The magnetization curve of the spin-½ Heisenberg sawtooth chain

Each cell n ∈ ℤ has spins aₙ and bₙ of length ½ (ħ = 1), and

H = H₀ − h Sᶻ_total, with H₀ = Σₙ [aₙ·bₙ + bₙ·aₙ₊₁ − aₙ·aₙ₊₁].

Bound M, the ground state's Sᶻ per cell, for h ≥ 0.

Bounds on energies, M and h are rounded outwards (lower ones down, upper ones up). Widths come from the printed bounds.

Let e(h) be the ground-state energy per cell. At h = 1.2, the translates of

K = 0.25 a₁·b₁ + 0.75 a₂·b₂ + 0.75 b₁·a₂ + 0.25 b₂·a₃ − 0.5 a₁·a₂ − 0.5 a₂·a₃ − 0.15 aᶻ₁ − 0.9 aᶻ₂ − 0.15 aᶻ₃ − 0.6 bᶻ₁ − 0.6 bᶻ₂

add up to H. The lowest sectors of K begin at −1.140 for total Sᶻ = −½ (10 states), −1.3255 for ½ (10), −1.314 for 3/2 (5) and −0.95 for 5/2 (1). So e(1.2) ≥ −1.326.

Below, L ≤ e comes in the same way from clusters of up to eleven spins, with optimized weights. These are separate certificates, which are not printed, and L(1.2) = −1.281 improves on the bound from K. A matrix-product state with ⟨H₀⟩ ≤ ε and magnetization m (both rounded safely) gives e ≤ U = ε − hm, rounded up. Reversing all spins shows that M ≥ 0 for h > 0. A ground state at h is a trial state at h′, so (h′ − h)M ≤ U(h) − L(h′), and the best h′ on each side gives the last column. A cluster certificate proves M = 1 for h > 2.001.

h | ε | m | U | L | proved M
0 | −1.0819 | 0 | −1.0819 | −1.099 | within ±0.088
0.2 | −1.0781 | 0.0366 | −1.0854 | −1.103 | 0 to 0.13
0.4 | −1.064 | 0.0827 | −1.097 | −1.117 | 0 to 0.18
0.6 | −1.0354 | 0.1396 | −1.1191 | −1.136 | 0.04 to 0.25
0.8 | −0.9879 | 0.2072 | −1.1536 | −1.169 | 0.09 to 0.32
1 | −0.9181 | 0.2846 | −1.2027 | −1.22 | 0.16 to 0.40
1.2 | −0.8226 | 0.3713 | −1.2681 | −1.281 | 0.24 to 0.49
1.4 | −0.6961 | 0.4685 | −1.352 | −1.366 | 0.35 to 0.57
1.6 | −0.5282 | 0.5802 | −1.4565 | −1.4658 | 0.45 to 0.68
1.8 | −0.2916 | 0.719 | −1.5858 | −1.5923 | 0.60 to 0.83
2 | 0.25001 | 1 | −1.74999 | −1.75001 | 0.78 to 1
2.2 | 0.25 | 1 | −1.95 | −1.95 | 1

The trial magnetization rises at every step of this grid until it saturates.

At h = 1, the rows 0.8 and 1.2 give (−1.169 + 1.2027)/0.2 ≤ M ≤ (−1.2027 + 1.281)/0.2. That interval depends on the cluster (a run of sites in the order a₁, b₁, a₂, …) as follows. The row a₁…a₃ beats the −1.326 of K on the same cluster, because K has simple weights in place of the optimal ones.

best of up to three clusters of each length, by the sum of both L | L(0.8) | L(1.2) | M(1) | width, as a part of saturation | time
a₁b₁a₂ | −1.409 | −1.509 | 0 to 1 | 100% | 0.02 s
a₁…b₂ | −1.261 | −1.354 | 0 to 0.76 | 76% | 0.04 s
a₁…a₃ | −1.241 | −1.324 | 0 to 0.61 | 61% | 0.05 s
a₁…b₃ | −1.201 | −1.32 | 0.008 to 0.59 | 58% | 0.08 s
a₁…a₄ | −1.194 | −1.301 | 0.04 to 0.50 | 46% | 0.2 s
a₁…b₄ | −1.185 | −1.291 | 0.08 to 0.45 | 37% | 0.4 s
a₁…a₅ | −1.176 | −1.29 | 0.13 to 0.44 | 31% | 0.7 s
a₁…b₅ | −1.175 | −1.286 | 0.13 to 0.42 | 29% | 2 s
first table (up to 11 spins) | −1.169 | −1.281 | 0.16 to 0.40 | 24% | 2 s

The rounded table can't prove an exactly flat plateau, but it limits how wide one can be. A state of magnetization M has ⟨H₀⟩ ≥ L + hM for every row of the first table. To be a ground state it must lie at or below every trial energy, which is possible only between the fields listed here for chosen values of M.

M | ⟨H₀⟩ ≥ | lowest h | highest h
0 | −1.099 | 0 | (−1.064 + 1.099)/0.0827 ≤ 0.43
1/2 | −0.6658 | (−0.6658 + 0.8226)/(0.5 − 0.3713) ≥ 1.21 | (−0.2916 + 0.6658)/(0.719 − 0.5) ≤ 1.71